²⁰F in the d5/2–s1/2–d3/2 shell model with a surface delta force, spin 5

²⁰F is modelled as one proton and three neutrons outside an inert ¹⁶O core, in the finite basis of the orbits 0d5/2, 1s1/2 and 0d3/2 at ε = 0, 0.9 and 5.1 MeV. They interact only through the surface delta force −4πA δ(Ω₁₂), with all radial integrals set to 1 and A = 0.7 MeV. Bound E, the lowest of the 40 levels with spin I = 5.

Bounds are rounded outwards (lower ones down, upper ones up). Gaps come from the printed numbers, and each set of other percentages is rounded to sum to 100%, counting any unlisted rest.

Diagonal elements of the interaction V, in MeV:
d5/2–d5/2, J = 0…5: −2.10, −1.14, −0.48, −0.64, −0.20, −1.00
d5/2–s1/2, J = 2, 3: −0.56, −1.40 (T = 0) and −0.84, 0 (T = 1)
d5/2–d3/2, J = 1…4: −2.52, −1.00, −0.52, −1.00 (T = 0) and 0, −0.24, 0, −0.80 (T = 1)
s1/2–s1/2, J = 0, 1: −0.70, −0.70
s1/2–d3/2, J = 1, 2: −1.40, −0.84 (T = 0) and 0, −0.56 (T = 1)
d3/2–d3/2, J = 0…3: −1.40, −0.84, −0.28, −0.84
Between J = 0 pairs in d5/2, s1/2, d3/2, V ≈ [−2.10, −1.21, −1.71; −1.21, −0.70, −0.99; −1.71, −0.99, −1.40].

Average over all determinants of protons (d5/2)¹, neutrons (d5/2)³. Pair counts times means of the unrounded V, isospin 0 then 1, are 1.75·(−0.900) + 4.25·(−0.420) for d5/2–d5/2. With Σε = 0, this centroid, taken without regard to spin, is −3.36.

H is the sum over 6 pairs of V + (ε₁ + ε₂)/3, whose lowest eigenvalues, with their (J, T), are at least −3.395 (0, 1), −3.164 (1, 0), −2.045 (3, 0) and −1.655 (2, 1). So E ≥ 6·(−3.395) ≥ −20.37. By Yang's bound one pair state holds at most 4·22/(2·24) = 11/6 pairs, so filling the multiplets gives E ≥ (11/2)·(−3.395) + (1/2)·(−3.164) ≥ −20.26.

Minimizing ⟨H⟩ over two-body density matrices that obey necessary conditions gives a lower bound. Coupled to good angular momentum, the matrix has 63 entries, with ⟨I²⟩ = 30 (which fixes the spin only on average) and ⟨T²⟩ ≥ 2. D, Q and G require ⟨O†O⟩ ≥ 0 for O = aa, a†a† and a†a, and T1 and T2 require ⟨O†O + OO†⟩ ≥ 0 for a†a†a† and a†a†a, in blocks labelled by the rank and isospin of O. Where a row's optimum clearly violates a block not yet imposed, one is named. The last row gives up isospin averaging, to fix exactly Z = 1 valence proton.
conditions | blocks, largest size | E ≥ | gap | violated eigenvalue | time
D | 10, 5 | −10.96 | 232% | G(1, 0): −0.33 | 30 ms
DQ | 20, 5 | −10.96 | 232% | G(1, 0): −0.33 | 50 ms
DG | 22, 8 | −8.17 | 110% | T2(1/2, 1/2): −0.11 | 70 ms
DQG | 32, 8 | −8.17 | 110% | T2(1/2, 1/2): −0.11 | 90 ms
+T1 | 45, 22 | −8.17 | 110% | T2(1/2, 1/2): −0.11 | 0.2 s
+T2 | 60, 66 | −7.35 | 74% | – | 0.9 s
+sharp Z | 64, 130 | −6.46 | 35% | – | 21 s
From above, diagonalization (67 states, 10 ms) gives −5.65. So −6.46 ≤ E ≤ −5.65 MeV, with the lower bound from the +sharp Z row, whose own certificate isn't printed. Gaps to that upper bound are shares of 2.29 MeV, the trial state's gain below the centroid.

In the trial state, the DQG certificate's squares make up its gap of 2.52 MeV (G 69%, D 31%). Of its 12 G blocks, these matter most. Listed, from unrounded values, are the lowest eigenvalue at the DQ optimum, the MeV lost if the block is dropped, its squares' value in the trial state, and the main transitions in its leading square.
block | eigenvalue | loss | value | transitions
(1, 0) | −0.33 | 0.64 | 0.29 | 61% d3/2→d5/2, 26% d3/2→d3/2, 10% s1/2→s1/2
(3, 0) | −0.13 | 0.27 | 1.22 | 55% d5/2→d5/2, 15% s1/2→d5/2, 15% d3/2→d5/2
(2, 0) | −0.13 | 0.13 | 0.21 | 76% d3/2→s1/2, 14% s1/2→d3/2, 8% s1/2→d5/2

The orbits' occupations (uncertified), and the number of pairs in the fullest J = 0 isotriplet:
optimum | d5/2 | s1/2 | d3/2 | pairs
DQ | 2.99 | 0.66 | 0.35 | 2.71
DQG | 3.30 | 0.50 | 0.20 | 1.03
+T1 | 3.30 | 0.50 | 0.20 | 1.03
+T2 | 3.31 | 0.52 | 0.16 | 0.79
diagonalization | 3.38 | 0.53 | 0.09 | 0.53

With ⟨H⟩ ≤ −5.65 added, the last rung proves that the lowest state has, on average, 2.54 to 3.93 nucleons in d5/2, 0.02 to 1.30 in s1/2 and 0.00 to 0.54 in d3/2. So d5/2 holds at least 0.07 fewer than the 4 of simple filling.